Ground state of a quantum graph with one independent loop and three Dirichlet ends

The wires are BE, HO of length 1; AB, BC, BD, DF, DG, FH, GH, FO, GO of length 2. On each, the Hamiltonian is −d²/dx². At an end marked O, ψ = 0. At the vertices A to H, ψ is continuous and its outgoing slopes add up to zero. Bound the lowest level λ₁.

Bounds are rounded outwards (lower ones down, upper ones up), and the tabulated energies are rounded up. Gaps come from the printed bounds.

The total length is 20, and cutting AB, BC, BD or BE would isolate a part from O, so rearrangement onto an interval with one free end gives λ₁ ≥ π²/1600 ≥ 0.00616.

The torsion function w solves −w″ = 1. Its vertex values, named after the vertices, obey Σ(own − neighbour's)/ℓ = Σℓ/2, summed over a vertex's wires, of lengths ℓ:

A − B = 2
−A + 5B − C − D − 2E = 7
−B + C = 2
−B + 3D − F − G = 6
−2B + 2E = 1
−D + 3F − H = 6
−D + 3G − H = 6
−F − G + 4H = 5

So (A, B, C, D, E, F, G, H) = (203, 191, 203, 119, 194, 65, 65, 40)/6.

wire | ℓ | w, with x from the first end | maximum | ∫w | ∫w²
AB | 2 | 203/6 − x²/2 | 203/6 at A | 199/3 | 2201
BC | 2 | 191/6 + 2x − x²/2 | 203/6 at C | 199/3 | 2201
BD | 2 | 191/6 − 5x − x²/2 | 191/6 at B | 157/3 | 1393
BE | 1 | 191/6 + x − x²/2 | 97/3 at E | 193/6 | 1035
DF | 2 | 119/6 − 7x/2 − x²/2 | 119/6 at D | 94/3 | 504
DG | 2 | 119/6 − 7x/2 − x²/2 | 119/6 at D | 94/3 | 504
FH | 2 | 65/6 − 13x/12 − x²/2 | 65/6 at F | 109/6 | 168
GH | 2 | 65/6 − 13x/12 − x²/2 | 65/6 at G | 109/6 | 168
FO | 2 | 65/6 − 53x/12 − x²/2 | 65/6 at F | 23/2 | 86
GO | 2 | 65/6 − 53x/12 − x²/2 | 65/6 at G | 23/2 | 86
HO | 1 | 20/3 − 37x/6 − x²/2 | 20/3 at H | 41/12 | 15

For a positive function, the least value of −w″/w is a lower bound (Barta), so λ₁ ≥ 1/max w ≥ 0.02955. As a trial state, w gives λ₁ ≤ ∫w/∫w² ≈ 342.6/8361, at most 0.04098.

A bound on λ₂ comes from the trace of the Green function. Between vertices it is the inverse R of the conductance matrix, and 3R has the lower triangle

A: 17
B: 11 11
C: 11 11 17
D: 5 5 5 5
E: 11 11 11 5 14
F: 2 2 2 2 2 3
G: 2 2 2 2 2 1 3
H: 1 1 1 1 1 1 1 2

Setting ψ = 0 at all vertices lowers no level, and reduces Σ1/λₙ by T = Σℓ(Rᵤᵤ + Rᵤᵥ + Rᵥᵥ)/3 = (78 + 78 + 42 + 36 + 20 + 20 + 12 + 12 + 6 + 6 + 2)/9 = 104/3. It leaves the lowest levels π²/4 and π²/4. So 1/λ₁ ≤ T + 4/π², or λ₁ ≥ 0.02851, and 1/λ₂ ≤ T + 8/π² − 1/0.04098, or λ₂ ≥ 0.0902.

With more digits, the energy of w is 342.58/8361.3 ≈ 0.04097, and its variance is 20/8361.3 − 0.04097² ≈ 0.000713. Temple's bound is 0.04097 − 0.000713/(0.0902 − 0.04097), so λ₁ ≥ 0.02648, no better than Barta's 0.02955. Each further step solves −v″ = w and replaces w by v. The table gives its energy and variance, and Temple's bound both with λ₂ ≥ 0.0902 and with λ₂ ≥ 0.236, which an exact count of levels proves.

step | upper | variance | lower, with 0.0902 | with 0.236 | smaller gap/upper | time so far
1 | 0.040973 | 0.000713 | 0.02648 | 0.03731 | 8.9% | <1 ms
2 | 0.038524 | 1.28×10⁻⁵ | 0.038276 | 0.038459 | 0.17% | 2 ms
3 | 0.03846191 | 3.33×10⁻⁷ | 0.0384554 | 0.0384602 | 0.0044% | 4 ms
4 | 0.038460275 | 8.75×10⁻⁹ | 0.038460105 | 0.038460230 | 0.00012% | 6 ms